The best shape of cluster for the pair-hopping model on the body-centred cubic lattice at n = 1

Spin-½ electrons move on an infinite three-dimensional lattice. The bond vectors, in the lattice basis, are (1,0,0), (0,1,0), (0,0,1), (1,1,1). Each site has eight bonds.

  H = Σ_bonds [−t T_ij − W P_ij],

with T_ij = Σ_σ (c†_iσ c_jσ + h.c.) and P_ij = c†_i↑ c†_i↓ c_j↓ c_j↑ + h.c. Here t = 1 and W = 2. There is n = 1 electron per site, and e is the ground-state energy per site.

Which of these clusters of six sites gives the highest lower bound on e? Sites are named by position, so 100 is the site at (1,0,0).
  (a) 000 001 010 012 112 121
  (b) 000 001 002 012 102 111
  (c) 000 011 101 110 111 222
  (d) 000 001 010 101 111 211
  (e) 000 001 010 011 101 110
  (f) 000 001 011 012 101 112
  (g) 000 001 010 101 110 111
  (h) 000 001 010 011 101 111
  (i) 000 001 011 101 111 112

Bounds are rounded outwards (lower ones down, upper ones up), and a tiny safety margin can shift even round values. Gaps come from the printed numbers.

Averaging a ground state over the lattice's symmetries keeps its energy and gives equivalent terms equal means. So if a cluster operator h has the same total coefficient, for each type of term, as one cell of H, then e = ⟨h⟩, which is at least the lowest level λ of h over all sectors of particle number and Sᶻ. Particle–hole symmetry makes a chemical potential unnecessary. A cluster's means refer to the lowest state of h, or to a mixture if there are several. A cell has four bonds, so with the sites numbered as listed, equal weights are:
cluster | bonds | shape | weight of a bond | of a site
(a) | 12 13 25 36 45 | path | 4/5 | 1/6
(b) | 12 16 23 34 35 | tree | 4/5 | 1/6
(c) | 15 25 35 45 56 | star | 4/5 | 1/6
(d) | 12 13 15 24 45 56 | 4-ring, two dangling sites | 2/3 | 1/6
(e) | 12 13 24 25 34 36 | 4-ring, two dangling sites | 2/3 | 1/6
(f) | 12 23 25 26 34 46 | 4-ring, two dangling sites | 2/3 | 1/6
(g) | 12 13 16 24 35 46 56 | two 4-rings | 4/7 | 1/6
(h) | 12 13 16 24 25 34 46 56 | five 4-rings | 1/2 | 1/6
(i) | 12 15 23 24 26 35 45 56 | six 4-rings | 1/2 | 1/6

Upper bounds come from trial states. Uncorrelated sites, filled at random, have energy 0. A BCS state (on-site pair amplitudes up to 0.47) gives e ≤ −4.5202. Separate rods holding 7/12 of the bonds, in matrix-product states of bond dimension 50, give e ≤ −3.0021. A gap is the distance from a lower bound to −4.5202, relative to the energy 4.5202 gained over the uncorrelated sites.

N lists the particle numbers in one optimal mixture, with uncertified probabilities.
cluster | equal weights | optimized weights | gap | N | seconds
(a) | −8.5423 | −7.9430 | 76% | 6 | 0.2
(b) | −7.6682 | −7.1935 | 59% | 6 | 0.3
(c) | −6.1666 | −6.1666 | 36% | 6 | 0.2
(d) | −7.4248 | −6.8170 | 51% | 6 | 0.3
(e) | −7.0038 | −6.8737 | 52% | 6 | 0.2
(f) | −6.8810 | −6.4653 | 43% | 6 | 0.3
(g) | −7.1321 | −6.7248 | 49% | 6 | 0.2
(h) | −6.6395 | −6.4864 | 43% | 6 | 0.2
(i) | −6.2235 | −6.2235 | 38% | 6 | 0.2

Cluster (c) is best either way. More bonds do not settle it: (h) has 8, against 5 in (c). Reweighting helps (d) most, by 0.6078.

The weights of (a) round to
  h = −1.3 T_12 − 1.94(T_13 + T_25)/2 − 0.76(T_36 + T_45)/2 − 2.86 P_12 − 4.12(P_13 + P_25)/2 − 1.02(P_36 + P_45)/2.
With 0, 1, 2, … electrons the lowest levels are about 0.00, −1.84, −5.71, −6.21, −7.66, −7.69, −7.943, −7.69, −7.66, −6.21, −5.71, −1.84, 0.00. The proved minimum gives e ≥ −7.9431. A separate certificate, not shown, has less rounded coefficients, and its own minimum over all particle numbers gives −7.9430.

For (c) the weights round to
  h = −4(T_15 + T_25 + T_35 + T_45 + T_56)/5 − 8(P_15 + P_25 + P_35 + P_45 + P_56)/5.
The levels are about 0.00, −1.79, −5.21, −5.02, −5.94, −5.54, −6.167, −5.54, −5.94, −5.02, −5.21, −1.79, 0.00. The proved minimum gives e ≥ −6.1666.

The gap 1.6464 of (c) splits among the terms of H by the difference of their uncertified means:
term | coefficient per site | mean in the bound | in the best trial state | part of the gap
T_ij | −4 | 0.5963 | 0.2410 | 1.421
P_ij | −8 | 0.4727 | 0.4446 | 0.225

Two shapes can share H, each adding its own λ. Pairing (c) with (a), (b), (d), (e), (f), (g), (h) or (i) gains nothing at this precision.

Result: −6.1666 ≤ e ≤ −4.5202, a gap of 36%. The lower bound comes from cluster (c), as worked above.

With W set to zero, the optimized bounds become (a) −5.3334, (b) −4.6189, (c) −3.5778, (d) −4.0001, (e) −4.0001, (f) −4.0001, (g) −4.0001, (h) −3.2660 and (i) −2.8285, so now (i) is best.